An electron and a repulsive charge in a disc with a harmonic potential and a Robin wall: local-energy bounds

In effective atomic units, H = −½∇² + 1/r + 8r² acts in the 2D continuum region r < 0.5, with ∂ψ/∂r = −0.25ψ at r = 0.5. States go as e^(imφ). Bound E, the second level with m = 0, from both sides. Levels are counted within that sector.

Bounds, including intermediate ones, are rounded outwards (lower ones down, upper ones up). Gaps and shortfalls come from the printed numbers.

Since 1/r + 8r² ≥ 3.77, and the second level without it is at least 29.86, E ≥ 33.63.

Put r = ½x and write the radial function as f(x). On 0 < x < 1,
  Hf = [−2x f″ − 2f′ + (2 + 2x³)f]/x.
The boundary condition is f′(1) = −(1/8)f(1). Any such f with one simple node and a bounded local energy e = Hf/f is the second eigenfunction of H − e, with eigenvalue 0, so E lies between the extremes of e. The node is put at x = 11/17. For e to stay finite, f needs f′(0) = f(0) (the cusp) and f″(11/17) = −(17/11)f′(11/17).

The simplest choice is f = 995588 + 995588x − 7380153x² + 6057304x³ − 1088663x⁴ = (11 − 17x)(90508 + 230384x − 314875x² + 64039x³). Then e = (5548400 − 2678998x + 309094x² + 460768x³ − 629750x⁴ + 128078x⁵)/(90508 + 230384x − 314875x² + 64039x³), which is least near x = 0.58 and greatest at x = 0, so 31.5 ≤ E ≤ 61.4.

Degree 5 allows:
  f = (11 − 17x)(605 + 1540x − 991x² − 1551x³ + 901x⁴) = 6655 + 6655x − 37081x² − 214x³ + 36278x⁴ − 15317x⁵,
  f′ = 6655 − 74162x − 642x² + 145112x³ − 76585x⁴,
  f″ = −74162 − 1284x + 435336x² − 306340x³,
  x·Hf = 309958x − 70310x² − 1148014x³ + 851716x⁴ − 104796x⁵ − 428x⁶ + 72556x⁷ − 30634x⁸,
  e = (28178 + 37156x − 46942x² + 4882x³ − 1982x⁴ − 3102x⁵ + 1802x⁶)/(605 + 1540x − 991x² − 1551x³ + 901x⁴).
Expand both polynomials in x^j(1 − x)^(6 − j):
j | numerator | denominator | ratio
0 | 28178 | 605 | 46.6
1 | 206224 | 5170 | 39.9
2 | 561508 | 15784 | 35.6
3 | 752234 | 21985 | 34.2
4 | 525242 | 14777 | 35.5
5 | 174660 | 4515 | 38.7
6 | 19992 | 504 | 39.7
The denominators are positive, so f has no other zero and e is a weighted mean of the ratios. Rows 3 and 0 prove 34.2 ≤ E ≤ 46.6.

Degree 7 does better:
  f = (11 − 17x)(2541 + 6468x − 1520x² − 8852x³ − 1066x⁴ + 7177x⁵ − 2516x⁶) = 27951 + 27951x − 126676x² − 71532x³ + 138758x⁴ + 97069x⁵ − 149685x⁶ + 42772x⁷,
  f′ = 27951 − 253352x − 214596x² + 555032x³ + 485345x⁴ − 898110x⁵ + 299404x⁶,
  f″ = −253352 − 429192x + 1665096x² + 1941380x³ − 4490550x⁴ + 1796424x⁵,
  x·Hf = 1069310x + 1034224x² − 4527418x³ − 4520032x⁴ + 10718106x⁵ − 4634090x⁶ + 363060x⁷ + 194138x⁸ − 299370x⁹ + 85544x¹⁰,
  e = (97210 + 244254x − 34100x² − 463612x³ + 257882x⁴ − 22736x⁵ − 2132x⁶ + 14354x⁷ − 5032x⁸)/(2541 + 6468x − 1520x² − 8852x³ − 1066x⁴ + 7177x⁵ − 2516x⁶).
Expand both polynomials in x^j(1 − x)^(8 − j):
j | numerator | denominator | ratio
0 | 97210 | 2541 | 38.257
1 | 1021934 | 26796 | 38.138
2 | 4397558 | 114904 | 38.272
3 | 9904882 | 260152 | 38.073
4 | 12781912 | 336124 | 38.027
5 | 9683322 | 252669 | 38.324
6 | 4180546 | 108275 | 38.610
7 | 938208 | 24459 | 38.358
8 | 86088 | 2232 | 38.570
Rows 4 and 6, rounded outwards, prove 38.027 ≤ E ≤ 38.611. Subdivision sharpens that to 38.156 ≤ E ≤ 38.570, with e least near x = 0.35.

The next level in the sector is Δ ≈ 70.4 higher. Polynomials that share a numerical solution's node, near x = 0.6461, are fitted to flatten e about its energy. Checked exactly, they give:
degree | lower | upper | gap/Δ | seconds
6 | 37.4 | 39.0 | 0.023 | 0.01
8 | 38.255 | 38.293 | 5.4e-4 | 0.02
10 | 38.27408 | 38.27471 | 8.9e-6 | 0.03
12 | 38.2743977 | 38.2744055 | 1.1e-7 | 0.04

At E ≈ 38.27 the eigenfunction's series begins 1 + x − 4.53x² − 2.63x³ + 5.32x⁴ + 2.27x⁵, and f/27951 begins 1 + x − 4.53x² − 2.56x³ + 4.96x⁴ + 3.47x⁵. The printed f of degree 7 has ⟨r⟩ ≈ 0.2423, against 0.2429 for the eigenfunction (both uncertified). Its bounds are 0.0059 Δ apart, while its mean energy is only 4.9e-6 Δ below E (from unrounded values). With the node held at 11/17, the fit of degree 12 gives only 38.13 ≤ E ≤ 38.56, a gap of 0.0061 Δ. The comparison bound falls short of the best upper bound by 0.066 Δ (potential's minimum).

Local-energy bounds on the lowest level at four values of m:
m | lower | upper
0 | 5.338 | 5.339
1 | 11.549 | 11.550
2 | 23.453 | 23.454
3 | 40.197 | 40.198
So E lies above the lowest levels of m = 0, 1 and 2, and below every level of m = 3.